How low can the lattice energy of rigid-ion Ag₃TeF be, over all crystal structures?

Ions are modelled as classical hard spheres with central point charges: Ag⁺ of radius 1.15 Å, Te²⁻ of radius 2.2 Å and F⁻ of radius 1.35 Å. Two ions that don't overlap have the energy Z_i Z_j/r, with r in Å, so the unit is e²/(4πε₀ Å), about 14.4 eV. The radii only define a model, which needn't reproduce a real compound. Bound E₀, the infimum of the Ewald energy per formula unit over all periodic arrangements with the composition Ag₃TeF, at any density and with any cell.

Bounds are rounded outwards (lower ones down, upper ones up), and the separate crystals' energies up. Gaps come from the printed bounds, as does the final percentage saved, which is rounded up.

Onsager spreads each charge over its ion's surface. By Newton's theorem no pair energy changes, and the total with the self-energies Z²/(2R) is a nonnegative field energy. So E₀ ≥ −(3/1.15 + 4/2.2 + 1/1.35)/2 ≈ −(2.6087 + 1.8182 + 0.7407)/2 ≥ −2.584. Shells of like sign may overlap, since that only lowers their repulsion. So the cations' shells can grow by δ if the anions' shrink by δ. The best δ solves 3/(1.15 + δ)² = 4/(2.2 − δ)² + 1/(1.35 − δ)², and δ = 0.18 gives E₀ ≥ −(3/1.33 + 4/2.02 + 1/1.17)/2 ≈ −(2.2556 + 1.9802 + 0.8547)/2 ≥ −2.546.

The contact distances are Ag–Ag 2.3, Ag–Te 3.35, Ag–F 2.5, Te–Te 4.4, Te–F 3.55, F–F 2.7, and the radius ratios are 0.52 and 0.85. Each structure type (or its antitype) below has its free parameters tuned within a range and is shrunk until ions touch. Only the nearest shells are listed.
type | Te around Ag | F around Ag | touching, to 0.5% | volume (Å³) | E, at most
BaNiO₃ (c/a = 0.84) | 4 at 3.35, 1 at 5.67 | 2 at 2.50, 2 at 4.71 | Ag–Te, Ag–F | 110 | −2.2343
tilted perovskite (c/a = 2.3) | 1 at 3.35, 2 at 3.45 | 2 at 2.50, 2 at 5.32 | Ag–Te, Ag–F | 123 | −2.2008
cubic perovskite | 4 at 3.54, 8 at 6.12 | 2 at 2.50, 8 at 5.59 | Ag–F | 125 | −2.1835
ilmenite (c/a = 2.71) | 2 at 3.35, 1 at 4.45 | 1 at 2.50, 1 at 2.71 | Ag–Te, Ag–F | 157 | −2.0385
The first is P6₃/mmc with a = 6.695 and c/a = 0.844, Te at (1/3, 2/3, 3/4), F at (0, 0, 0), Ag at (0.178, 0.356, 1/4). Separate crystals, Ag₂Te (fluorite type, −1.5041) + AgF (CsCl type, −0.7050), give −2.2091.
The BaNiO₃ type lies 0.3117 above the better smearing bound. No shells overlap in it, so all of that is field energy.

More generally, replace each pair energy by a smooth h_ij(r) that is no larger beyond contact. If the matrix of Fourier transforms ĥ_ij(k) is positive semidefinite, the sum of h over all pairs and self-pairs is a sum of squares over k, so E₀ ≥ −[3h_AgAg(0) + h_TeTe(0) + h_FF(0)]/2. A semidefinite program takes h_ij as a Gaussian-smoothed pair energy plus a polynomial in r² times a Gaussian, and interval arithmetic verifies it. Its dual is the relaxed optimum, a set of neighbour shells (uncertified, and counted only above 0.02 neighbours) that no crystal need have. Gaps are relative to the best lattice energy found.
method | Te touching Ag | F touching Ag | h_AgAg(0), h_TeTe(0), h_FF(0) | lower bound | gap | seconds (per Gaussian width)
ionic radii | – | – | 0.8696, 1.8182, 0.7407 | −2.584 | 16% | –
shifted radii | – | – | 0.752, 1.980, 0.855 | −2.546 | 14% | –
degree 3 | 3.78 | 3.55 | 0.671, 1.862, 0.849 | −2.362 | 5.7% | 0.3
degree 7 | 3.45 | 2.78 | 0.67426, 1.78574, 0.76525 | −2.2869 | 2.4% | 0.7
degree 15 | 3.44 | 2.76 | 0.67046, 1.78539, 0.76701 | −2.2819 | 2.1% | 1.2
degree 23 | 3.45 | 2.75 | 0.67041, 1.78548, 0.76672 | −2.2818 | 2.1% | 2.4
So −2.2818 ≤ E₀ ≤ −2.2343.

nearest shells | relaxed optimum | BaNiO₃ type
Ag around Ag | 9.79 at 3.48, 12.8 at 5.27 | 2 at 3.12, 4 at 3.50
Te around Ag | 3.45 at 3.35, 8.68 at 5.98 | 4 at 3.35, 1 at 5.67
F around Ag | 2.75 at 2.50, 7.69 at 4.99 | 2 at 2.50, 2 at 4.71
Te around Te | 4.98 at 5.15, 6.41 at 6.78 | 6 at 4.79, 2 at 5.65
F around Te | 7.57 at 4.07, 5.38 at 5.76 | 6 at 4.12, 6 at 5.74
F around F | 3.04 at 3.01, 5.89 at 4.76 | 2 at 2.83, 2 at 5.65
Without the hard cores between like charges, the gap grows by less than a hundredth of itself.

So forming Ag₃TeF from the separate crystals above can save at most 3.3% of their lattice energy.